The order of the low levels of BH₂⁵⁺ (line with spacings R and 3R/2, R = 1 bohr)

Two electrons move in the continuum around fixed nuclei: B, H(1) and H(2) lie on a line in that order, with spacings R and 3R/2, where R = 1. In atomic units Ĥ = h₁ + h₂ + 1/r₁₂, with h = −∇²/2 − 5/r_B − 1/r_H(1) − 1/r_H(2). Energies omit the nuclear repulsion, 5/1 + 1/1.5 + 5/2.5 ≈ 7.667. The point group is C∞v, of whose rotations about the z axis only multiples of 45° are used to sort the states. Levels are numbered 1¹Σ⁺, 2¹Σ⁺, … in each sector. How much of their order can be proved?

Bounds are rounded outwards (lower ones down, upper ones up). Gaps come from the printed numbers.

The states of h below −1.1 are counted by the eigenvalues above 1 of its Birman–Schwinger kernel. Expanding that in 1950 Sturmians, with a bound on the rest, shows that eigenvalue number 32 is at most 0.975, so there are only 31: 11×σ + 6×π + 3×δ + φ. Gaussian orbitals |i⟩ approximate those, and 3×π + 6×σ + δ more allow for correlation. Bounds on their residuals prove h ≥ Σ eᵢ|i⟩⟨i| − 1.1(1 − P), where P projects on all 45. These are the main ones used below, with their radius about the centre of charge, their mean inverse distance from each kind of centre (which shows where they sit) and their e:

orbital | √⟨r²⟩ | ⟨1/r_B⟩ | ⟨1/r_H(1)⟩ | ⟨1/r_H(2)⟩ | e
1σ | 0.601 | 5.00 | 1.01 | 0.40 | −13.914
2σ | 0.864 | 1.28 | 1.77 | 0.58 | −5.204
1π | 1.10 | 1.30 | 0.87 | 0.41 | −4.349
3σ | 1.45 | 1.30 | 0.63 | 0.33 | −4.061
4σ | 1.8 | 0.67 | 0.84 | 1.16 | −3.085
2π | 1.8 | 0.67 | 0.72 | 0.53 | −2.517
5σ | 2.0 | 0.65 | 0.81 | 0.43 | −2.446
1δ | 1.9 | 0.64 | 0.58 | 0.37 | −2.271
3π | 2.4 | 0.62 | 0.49 | 0.31 | −2.134
6σ | 2.8 | 0.61 | 0.39 | 0.25 | −1.997

Without repulsion a configuration has its bare energy, the sum of its e. A state with an electron outside P is only known to lie above −13.914 − 1.1 = −15.014, a ceiling on every bound from these orbitals. Bazley's projection restores part of the repulsion: by Cauchy–Schwarz, 1/r₁₂ is at least the operator that is (Q r₁₂ Q)⁻¹ on a set Q of configurations and 0 elsewhere, so that replacement lowers every level. Here Q holds all 2025 products, and the true Ĥ in the same space gives upper bounds (33 s). Each gap is relative to the level's distance below the one-electron ion at −13.905.

level | leading configuration (uncertified) | its bare energy | lower | upper | gap
1¹Σ⁺ | (1σ)² 98% | −13.914 − 13.914 = −27.828 | −25.055 | −24.837 | 2.0%
1³Σ⁺ | 1σ 2σ 97% | −13.914 − 5.204 = −19.118 | −18.098 | −18.079 | 0.46%
2¹Σ⁺ | 1σ 2σ 95% | −13.914 − 5.204 = −19.118 | −17.975 | −17.931 | 1.1%
1³Π | 1σ 1π 97% | −13.914 − 4.349 = −18.263 | −17.171 | −17.151 | 0.62%
1¹Π | 1σ 1π 94% | −13.914 − 4.349 = −18.263 | −17.075 | −17.036 | 1.2%
2³Σ⁺ | 1σ 3σ 97% | −13.914 − 4.061 = −17.975 | −16.990 | −16.972 | 0.59%
3¹Σ⁺ | 1σ 3σ 94% | −13.914 − 4.061 = −17.975 | −16.866 | −16.825 | 1.4%
3³Σ⁺ | 1σ 4σ 94% | −13.914 − 3.085 = −16.999 | −16.427 | −16.412 | 0.60%
4¹Σ⁺ | 1σ 4σ 91% | −13.914 − 3.085 = −16.999 | −16.388 | −16.362 | 1.1%
2³Π | 1σ 2π 94% | −13.914 − 2.517 = −16.431 | −15.831 | −15.808 | 1.2%
2¹Π | 1σ 2π 92% | −13.914 − 2.517 = −16.431 | −15.816 | −15.788 | 1.5%
4³Σ⁺ | 1σ 5σ 93% | −13.914 − 2.446 = −16.360 | −15.771 | −15.748 | 1.2%
5¹Σ⁺ | 1σ 5σ 93% | −13.914 − 2.446 = −16.360 | −15.761 | −15.735 | 1.4%
1³Δ | 1σ 1δ 95% | −13.914 − 2.271 = −16.185 | −15.606 | −15.582 | 1.4%
1¹Δ | 1σ 1δ 95% | −13.914 − 2.271 = −16.185 | −15.605 | −15.581 | 1.4%
3³Π | 1σ 3π 92% | −13.914 − 2.134 = −16.048 | −15.504 | −15.485 | 1.2%
3¹Π | 1σ 3π 89% | −13.914 − 2.134 = −16.048 | −15.485 | −15.459 | 1.7%
5³Σ⁺ | 1σ 6σ 91% | −13.914 − 1.997 = −15.911 | −15.409 | −15.390 | 1.3%

The same calculation puts every other level at −15.377 or above, so exactly 5·1 + 4·2 + 5·3 + 4·6 = 52 states lie lower, counting each level's spin and spatial degeneracy. The proved order is 1¹Σ⁺ < 1³Σ⁺ < 2¹Σ⁺ < 1³Π < 1¹Π < 2³Σ⁺ < 3¹Σ⁺ < 3³Σ⁺ < 4¹Σ⁺ < {2³Π, 2¹Π} < {4³Σ⁺, 5¹Σ⁺} < {1³Δ, 1¹Δ} < {3³Π, 3¹Π} < 5³Σ⁺, with overlapping enclosures in braces.

Separate Temple–Lehmann bounds with correlated Gaussians, listed only where they beat Bazley's and at least halve the gap, narrow 1¹Σ⁺ to [−24.8456992, −24.8456858], 1³Σ⁺ to [−18.080332, −18.079918], 2¹Σ⁺ to [−17.9366, −17.9341], 1³Π to [−17.152889, −17.152462] and 3¹Σ⁺ to [−16.8313, −16.8279].

Where one configuration makes up at least half of both a triplet and a singlet of the same symmetry, the best of these enclosures test Hund's rule. The means are those of the pure configuration in each spin:

configuration | levels | ⟨r₁₂⟩ | ⟨1/r₁₂⟩ | singlet − triplet | lower level
1σ 2σ | 1³Σ⁺, 2¹Σ⁺ | 1.09, 1.05 | 1.08, 1.28 | [0.143318, 0.146232] | triplet
1σ 1π | 1³Π, 1¹Π | 1.03, 0.973 | 1.17, 1.35 | [0.077462, 0.116889] | triplet
1σ 3σ | 2³Σ⁺, 3¹Σ⁺ | 1.15, 1.12 | 1.04, 1.26 | [0.1407, 0.1621] | triplet
1σ 4σ | 3³Σ⁺, 4¹Σ⁺ | 2.08, 2.06 | 0.609, 0.669 | [0.024, 0.065] | triplet
1σ 2π | 2³Π, 2¹Π | 1.87, 1.86 | 0.650, 0.675 | [−0.008, 0.043] | undecided
1σ 5σ | 4³Σ⁺, 5¹Σ⁺ | 1.91, 1.91 | 0.635, 0.650 | [−0.013, 0.036] | undecided
1σ 1δ | 1³Δ, 1¹Δ | 1.84, 1.84 | 0.633, 0.638 | [−0.023, 0.025] | undecided
1σ 3π | 3³Π, 3¹Π | 2.16, 2.15 | 0.588, 0.626 | [0.000, 0.045] | undecided